A band-filling lower bound for the attractive Hubbard model on the anisotropic triangular lattice at n = 4/3

Spin-½ electrons move on an infinite two-dimensional lattice. The bond vectors, in the lattice basis, are of two types:
  α (sides): (1,0), (0,1), with t = 1
  β (one diagonal): (1,1), with t = 0.5
Each site has six bonds.

  H = −Σ_bonds t T_ij + Σ_sites U d_i,

with T_ij = Σ_σ (c†_iσ c_jσ + h.c.), n_i = n_i↑ + n_i↓ and d_i = n_i↑ n_i↓. Here U = −6. There are n = 4/3 electrons per site, and e is the ground-state energy per site. How well does Pauli's principle for the Hubbard operators bound e?

Bounds are rounded outwards (lower ones down, upper ones up). Gaps and percentages come from the printed numbers.

All sites are equivalent, so a ground state averaged over lattice symmetries and spin rotations has ⟨n_iσ⟩ = 2/3. Split c_σ into ξ_σ = c_σ(1 − n_−σ) and η_σ = c_σ n_−σ. Their mean anticommutators are 1/3 and 2/3, with no cross term. On a site Σ_σ η†η = 2d and ξ†η = 0, so for any μ and λ, H − μN is a quadratic form in (ξ, η). Each level ε of the hopping matrix gives it the block [[ε − μ, ε − λ], [ε − λ, ε − μ − 3]]. Since 0 ≤ A†A ≤ {A, A†} for any sum A of these operators, the matching block of occupations lies between 0 and diag(1/3, 2/3). Its least energy f is the sum of the negative eigenvalues of that diagonal matrix times the form's block. They solve E² − τE + D = 0, with τ the product's trace and D its determinant. With both spins,
  e ≥ (4/3)μ + 2 avg f(ε),
where avg is the mean over the levels.

The band is ε = −2 cos k₁ − 2 cos k₂ − cos(k₁ + k₂). Let w sum the products of t over the walks of j steps from the origin to each site. By j:
    1: 1 on (−1,0), (0,−1), (0,1), (1,0); 0.5 on (−1,−1), (1,1). Σw² = 4.5.
    2: 4.5 on (0,0); 2 on (−1,−1), (−1,1), (1,−1), (1,1); 1 on (−2,−1), (−2,0), (−1,−2), (−1,0), (0,−2), (0,−1), (0,1), (0,2), (1,0), (1,2), (2,0), (2,1); 0.25 on (−2,−2), (2,2). Σw² = 48.375.
    3: 10.5 on 4 sites; 6.375 on (−1,−1), (1,1); 6 on (0,0); 3.75 on 4 sites; 3 on 12 sites; 1.5 on 4 sites; 1 on 4 sites; 0.75 on 4 sites; 0.125 on (−3,−3), (3,3). Σw² = 737.8125.
    4: 48.375 on (0,0); 33 on (−1,−1), (1,1); 30 on (−1,1), (1,−1); 25.5 on 4 sites; 20.5 on 4 sites; 19.5 on 4 sites; 12.25 on (−2,−2), (2,2); 8 on 4 sites; 7 on 4 sites; 6.5 on 4 sites; 6 on 6 sites; 4 on 4 sites; 3 on (−3,−3), (3,3); 2 on 4 sites; 1.5 on 4 sites; 1 on 4 sites; 0.5 on 4 sites; 0.0625 on (−4,−4), (4,4). Σw² ≈ 13370.
The moment M_j = avg ε^j is (−1)^j w at the start, and M_2j = Σw². These and longer walks give M_1 = 0, M_2 = 4.5, M_3 = −6, M_4 = 48.375, M_5 = −135, M_6 = 737.8125, M_7 = −2756.25 and M_8 ≈ 13370. Numbers marked ≈ are rounded from exact fractions, which the later steps use.

A site's |t| add up to 5, so x = ε/5 lies in [−1, 1], and any polynomial p(x) ≤ f there gives a bound. It suffices that p ≤ 0, p ≤ τ and p² − τp + D ≥ 0, which exact root isolation confirms. The mean of x^j is M_j/5^j.
  μ = −0.7, λ = 0.3: τ = ε − 1.3, D = −(2/9)ε − 17/45, p = −2.251x² + 3.27x − 1.633, and −14/15 + 2(−1.633 − 2.251 × 0.18) gives e ≥ −5.0097.
  μ = −0.3, λ = 1: τ = ε − 1.7, D = −(4/45)ε − 181/450, p = −0.866x⁴ − 1.924x³ − 1.622x² + 4.232x − 1.915, and −0.4 + 2(−1.915 − 1.622 × 0.18 − 1.924 × (−0.048) − 0.866 × 0.0774) gives e ≥ −4.7633.
  μ = −0.3, λ = 0.9: τ = ε − 1.7, D = −(2/15)ε − 0.36, p = 1.063x⁶ + 1.397x⁵ − 0.894x⁴ − 2.379x³ − 1.77x² + 4.189x − 1.893, and −0.4 + 2(−1.893 − 1.77 × 0.18 − 2.379 × (−0.048) − 0.894 × 0.0774 + 1.397 × (−0.0432) + 1.063 × 0.04722) gives e ≥ −4.7536.
For the last, with each entry rounded from its exact value:
ε | τ | D | roots | f | p
−5 | −6.700 | 0.307 | −6.654, −0.046 | −6.700 | −6.701
−3.75 | −5.450 | 0.140 | −5.424, −0.026 | −5.450 | −5.452
−2.5 | −4.200 | −0.027 | −4.206, 0.006 | −4.206 | −4.216
−1.25 | −2.950 | −0.193 | −3.014, 0.064 | −3.014 | −3.018
0 | −1.700 | −0.360 | −1.890, 0.190 | −1.890 | −1.893
1.25 | −0.450 | −0.527 | −0.985, 0.535 | −0.985 | −0.995
2.5 | 0.800 | −0.693 | −0.524, 1.324 | −0.524 | −0.534
3.75 | 2.050 | −0.860 | −0.357, 2.407 | −0.357 | −0.513
5 | 3.300 | −1.027 | −0.286, 3.586 | −0.286 | −0.287

Upper bounds come from trial states. Uncorrelated sites, filled at random so as to minimize just the on-site terms, have energy −4. A BCS state (on-site pair amplitudes up to 0.40) gives e ≤ −4.5295. Separate strips holding 5/6 of the bonds, in matrix-product states of bond dimension 120, give e ≤ −4.4997. A gap is the distance from a lower bound to −4.5295, relative to the energy −4 + 4.5295 = 0.5295 gained over the uncorrelated sites.

Higher degrees use longer walks:
highest degree allowed | μ | λ | lower bound | gap | seconds
2 | −0.7 | 0.3 | −5.0097 | 91% | 0.2
4 | −0.3 | 1 | −4.7633 | 44% | 0.2
6 | −0.3 | 0.9 | −4.7536 | 42% | 0.2
8 | −0.38 | 0.82 | −4.7397 | 40% | 0.2
12 | −0.41 | 0.84 | −4.7356 | 39% | 0.3
16 | −0.41 | 0.84 | −4.7353 | 39% | 0.6
24 | −0.41 | 0.84 | −4.7352 | 39% | 1

Bounding the two parts of H separately gives −1.4273 for the free band (at degree 24) and −4 for the on-site term, or −5.4273 together, a gap of 170%. The table's last row closes 77% of that. With λ = μ, so that no multiple of ξ†η = 0 is added to H − μ Σ c†c, degree 24 gives −4.9848 in place of −4.7352.

Anderson's bound instead spreads one cell of H − μN over equivalent terms of an operator h on the sites 00 01 02 10 11 12, numbered from 1, and takes its lowest level over all particle numbers. Sites are named by position, so 10 is the site at (1,0). The best weights, at μ = −2.01, round to
  h = −0.63(T_12 + T_56)/2 − 0.25(T_14 + T_36)/2 − 0.51(T_23 + T_45)/2 − 0.61 T_25 − 0.5(T_15 + T_26)/2 − 1.04(d_1 + d_6)/2 − 4.92(d_2 + d_5)/2 − 0.04(d_3 + d_4)/2 + 0.22(n_1 + n_6)/2 + 1.88(n_2 + n_5)/2 − 0.09(n_3 + n_4)/2.
With 0, 1, 2, … electrons the lowest levels are about 0.00, −0.50, −1.59, −1.76, −1.98, −2.00, −2.180, −2.175, −2.194, −2.172, −2.185, −2.03, −1.98. The proved minimum gives e ≥ −2.1940 − 2.01 × 4/3 = −4.8740.
Below, U varies, and new upper bounds are from mean-field states.
U | separate parts | degree 24 | cluster | upper bound
−1.5 | −2.4273 | −2.1582 | −2.4556 | −2.0830
−3 | −3.4273 | −2.9766 | −3.2162 | −2.8209
−6 | −5.4273 | −4.7352 | −4.8740 | −4.5295
−12 | −9.4273 | −8.4738 | −8.5267 | −8.3010
−24 | −17.4273 | −16.2610 | −16.2826 | −16.1592
The cluster never beats the degree-24 bound here.

Result: −4.7352 ≤ e ≤ −4.5295, a gap of 39%. The lower bound comes from band filling at degree 24, by a separate certificate that is not shown.